The ground-state spin of spins 1/2 on a Möbius ladder with 6 rungs

All 12 sites have spin s = 1/2. H = Σ J Sᵢ·Sⱼ over 18 bonds:
J = 2 on 1–7, 2–8, 3–9, 4–10, 5–11, 6–12
J = 1 on 1–2, 1–12, 2–3, 3–4, 4–5, 5–6, 6–7, 7–8, 8–9, 9–10, 10–11, 11–12
Without diagonalizing, which total spin from 0 to 6 has the least energy E(S)? M is the total Sᶻ.

Bounds are rounded outwards (lower ones down, upper ones up). Differences and the percentage come from the printed bounds.

Lieb–Mattis fails on the loop 1–2–3–4–5–6–7–1, with its 7 antiferromagnetic bonds. A best collinear state turns 2, 4, 6, 7, 9, 11 down and frustrates 1–12, 6–7, for an energy −6 + 2×0.5 = −5 and |M| = 0.

S(A) sums the spins on the sites A, and a ⊗ b → c gives the sizes of two spins and of their sum. In a coupled state Sᵢ acts as gᵢS(A) (projection theorem), with g = 1 at first. Joining A to B adds the energy K times the product S(A)·S(B), where K = Σ J gᵢgⱼ over the bonds between them:
  Align S(5,12) to 1: g = 1/2.
  Align S(6,11) to 1: g = 1/2.
  S₃ with S₉, 1/2 ⊗ 1/2 → 0: product (0 − 0.75 − 0.75)/2 = −0.75, K = 2, energy −1.5.
  S₄ with S₁₀, 1/2 ⊗ 1/2 → 0: product (0 − 0.75 − 0.75)/2 = −0.75, K = 2, energy −1.5.
  S₂ with S₈, 1/2 ⊗ 1/2 → 0: product (0 − 0.75 − 0.75)/2 = −0.75, K = 2, energy −1.5.
  S₁ with S₇, 1/2 ⊗ 1/2 → 0: product (0 − 0.75 − 0.75)/2 = −0.75, K = 2, energy −1.5.
  S(5,12) with S(6,11), 1 ⊗ 1 → 0: product (0 − 2 − 2)/2 = −2, K = 2×1×(1/2)×(1/2) + 2×2×(1/2)×(1/2) = 1.5, energy −3.
So min E ≤ −4×1.5 − 3 = −9, with S = 0. A matrix-product state certifies E(0) ≤ −10.301. Any sector with a lower bound above that is out.

Split H − 2M into solvable pieces and their symmetry images, whose minima add up to a lower bound. M′ is a piece's own M:
  S(1,6)·S(7,12) − M′ is least at 1 ⊗ 1 → 0: −2 − 1×0 = −2 [6 images]
Bonds in several pieces get their full J: 2×1 = 2 on 1–7 (and bonds equivalent by symmetry). The pieces' fields total 2×1 = 2 on every site. The sum is −6×2 = −12, so at M = S, E(S) ≥ −12 + 2S. That reaches −10.301 at S ≈ 0.85, and excludes S ≥ 1.

A moment bound minimizes ⟨H⟩ requiring only ⟨O†O⟩ ≥ 0 for spin polynomials O of a given degree (at degree 3, scalars and vectors on connected sites), and that S² acts as S(S+1) in the moments used. Optimality adds two facts about a sector's lowest state: ⟨[H, Sᵢ·Sⱼ×Sₖ]⟩ = 0, and ⟨[O, [H, O]]⟩ ≥ 0 for O = Σ c Sᵢ·Sⱼ. Certified bounds on E(S) (costs are for S = 0):
S | multiplets | degree 1 (6 moments, <0.1 s) ≥ | degree 2 (90, <0.1 s) ≥ | + optimality (90, 0.2 s) ≥ | + degree 3 (306, 0.4 s) ≥ | trial ≤
0 | 132 | −16.795 | −10.313 | −10.308 | −10.302 | −10.301
1 | 297 | −16.150 | −9.283 | −9.227 | −8.964 | −8.770
The spins not listed are already excluded.

E(0) is enclosed to 0.001 (0.0097% of 10.301). So the ground state has S = 0, as the collinear state suggests. The lowest level of another spin lies between −8.964 + 10.301 = 1.337 and −8.77 + 10.302 = 1.532 higher.

Uncertified, symmetrized ⟨Sᵢ·Sⱼ⟩ at S = 0 in the last relaxation (trial state in brackets), for one bond of each symmetry class: −0.22 (−0.22) on 1–2, −0.64 (−0.64) on 1–7.